Casimir bounds for Mn₆Cu₂ as a hexagonal bipyramid

Sites 1…6 are Mn²⁺ (s = 5/2); sites 7, 8 are Cu²⁺ (s = 1/2). H = Σ J Sᵢ·Sⱼ over 18 bonds (model values, cm⁻¹):
J = 10 on 1–7, 1–8, 2–7, 2–8, 3–7, 3–8, 4–7, 4–8, 5–7, 5–8, 6–7, 6–8
J = 3 on 1–2, 1–6, 2–3, 3–4, 4–5, 5–6
Bound E₀, the lowest of its 186,624 energies, by splitting H into solvable pieces.

Bounds are rounded outwards (lower ones down, upper ones up). Gaps, the slack and its shares come from the printed numbers.

If H is a sum of pieces, E₀ is at least the sum of their lowest eigenvalues. S(A) sums the spins on the sites A, so S(A)² = Σ s(s+1) + 2Σ Sᵢ·Sⱼ. Two such spins of sizes a and b, coupled to c (written a ⊗ b → c), have S(A)·S(B) = [c(c+1) − a(a+1) − b(b+1)]/2. Images are under the 24 symmetries generated by (2 6)(3 5), (7 8) and (1 2 3 4 5 6).

Minimizing each bond, E₀ ≥ −6×3×(5/2)×(5/2 + 1) − 12×10×(1/2)×(5/2 + 1) = −367.5. That would need S₁·S(2,6,7,8) = −2×8.75 − 2×1.75 = −21, below its minimum −17.5.

A star is a site with some of its neighbours. A linear program shares the couplings among stars:
  8.5 S₇·S(1…6) ≥ −8.5×(1/2)×(15 + 1) = −68; likewise S₈·S(1…6)
  1.5 S₁·S(2,6,7,8) ≥ −1.5×(5/2)×(6 + 1) = −26.25 [6 images]
Pairs in several pieces get their full J: 2×1.5 = 3 on 1–2; 8.5 + 1.5 = 10 on 1–7 (and pairs equivalent by symmetry). So E₀ ≥ −2×68 − 6×26.25 = −293.5. No weights do better: ⟨Sᵢ·Sⱼ⟩ = −89/12 on 1–2, 1–6, 2–3, 3–4, 4–5, 5–6; −4/3 on 1–7, 1–8, 2–7, 2–8, 3–7, 3–8, 4–7, 4–8, 5–7, 5–8, 6–7, 6–8 obeys all such inequalities at this energy. But it makes S(1,2,7)² = 18.25 + 2×(−89/12 − 2×4/3) = −23/12, below its minimum 0.75.

Adding triangles:
  7 S₇·S(1…6) ≥ −7×(1/2)×(15 + 1) = −56; likewise S₈·S(1…6)
  0.75 S(1,2,7)² ≥ 0.75×(1/2)×(3/2) = 0.5625 [12 images]
Pairs in several pieces get their full J: 2×1.5 = 3 on 1–2; 7 + 2×1.5 = 10 on 1–7 (and pairs equivalent by symmetry). Subtract the squares' s(s+1) terms, 9×0.75 + 18×8.75 = 164.25. So E₀ ≥ −2×56 + 12×0.5625 − 164.25 = −269.5. Bicliques such as S(7,8)·S(1…6) gain nothing.

S(A)², S(B)² and S(A)·S(B) commute, so mixed pieces are solvable too, bonded or not:
  9 S₇·S(1…6) + (7/16) S(1…6)² is least at 1/2 ⊗ 5 → 9/2: 9×(−3) + (7/16)×30 = −111/8 [2 images]
  −(7/8) S₁·S(3,4,5,7,8) + (5/16) S(3,4,5,7,8)² is least at 5/2 ⊗ 7/2 → 6: −(7/8)×(35/4) + (5/16)×(63/4) = −175/64 [6 images]
  −(5/8) S₁·S₃ ≥ −(5/8)×(5/2)×(5/2) = −125/32; likewise S₁·S₅, S₂·S₄, S₂·S₆, S₃·S₅ and S₄·S₆
  −(15/4) S₇·S₈ ≥ −(15/4)×(1/2)×(1/2) = −15/16
Pairs in several pieces get their full J: 2×7/8 + 2×5/8 = 3 on 1–2; 2×7/8 + 5/8 − 5/8 − 2×7/8 = 0 on 1–3; 2×7/8 − 2×7/8 = 0 on 1–4; 9 + 3×5/8 − 7/8 = 10 on 1–7; 6×5/8 − 15/4 = 0 on 7–8 (and pairs equivalent by symmetry). Subtract the squares' s(s+1) terms, (15/4)×(3/4) + (87/8)×(35/4) = 3135/32. So E₀ ≥ −2×111/8 − 6×175/64 − 6×125/32 − 15/16 − 3135/32 = −333/2.

Any state's mean energy bounds E₀ from above. A collinear state with 2, 4, 6 down frustrates 1–7, 1–8, 3–7, 3–8, 5–7, 5–8 and gives −6×18.75 − 6×12.5 + 6×12.5 = −112.5. In a coupled state Sᵢ acts as gᵢS(A) (projection theorem), with g = 1 at first. Joining A to B adds the energy K times the product S(A)·S(B), where K = Σ J gᵢgⱼ over the bonds between them:
  Align S(1,3,5) to 15/2: g = 1/3.
  Align S(2,4,6) to 15/2: g = 1/3.
  Align S(7,8) to 1: g = 1/2.
  S(1,3,5) with S(2,4,6), 15/2 ⊗ 15/2 → 4: product (20 − 63.75 − 63.75)/2 = −53.75, K = 6×3×(1/3)×(1/3) = 2, energy −107.5; g scales by 1/2 and 1/2.
  S(1…6) with S(7,8), 4 ⊗ 1 → 3: product (12 − 20 − 2)/2 = −5, K = 12×10×(1/6)×(1/2) = 10, energy −50.
So E₀ ≤ −107.5 − 50 = −157.5, with S = 3.

method | certified E₀ | relative gap to −161.08
18 bonds | ≥ −367.50 | 128%
+ 180 stars | ≥ −293.50 | 82%
+ 12 triangles | ≥ −269.50 | 67%
+ 75 bicliques | ≥ −269.50 | 67%
15 pieces as above | ≥ −166.50 | 3.4%
SDP, ⟨O†O⟩ ≥ 0 for O linear in the spins (5 moments, <0.1 s) | ≥ −232.51 | 44%
SDP, O quadratic (38 moments, 0.1 s) | ≥ −161.87 | 0.49%
collinear | ≤ −112.50 | 30%
coupled | ≤ −157.50 | 2.2%
matrix-product state (54 multiplets kept, S = 3, 2 s) | ≤ −161.08 | 0

Uncertified ⟨Sᵢ·Sⱼ⟩, averaged over images, in the matrix-product state (coupled state in brackets): −6.17 (−5.97) on 1–2, −0.42 (−0.42) on 1–7. The last split's slack, −161.08 + 166.5 = 5.42, divides among its pieces by how far their means in that state (from unrounded correlations) exceed their minima:
piece | mean | minimum | share with images
−0.875 S₁·S(3,4,5,7,8) + 0.3125 S(3,4,5,7,8)² | −2.07 | −175/64 | 74%
−0.625 S₁·S₃ | −3.71 | −125/32 | 22%
9 S₇·S(1…6) + 0.4375 S(1…6)² | −13.75 | −13.875 | 5%
−3.75 S₇·S₈ | −0.9375 | −0.9375 | 0%
Rounding makes the shares total 101%.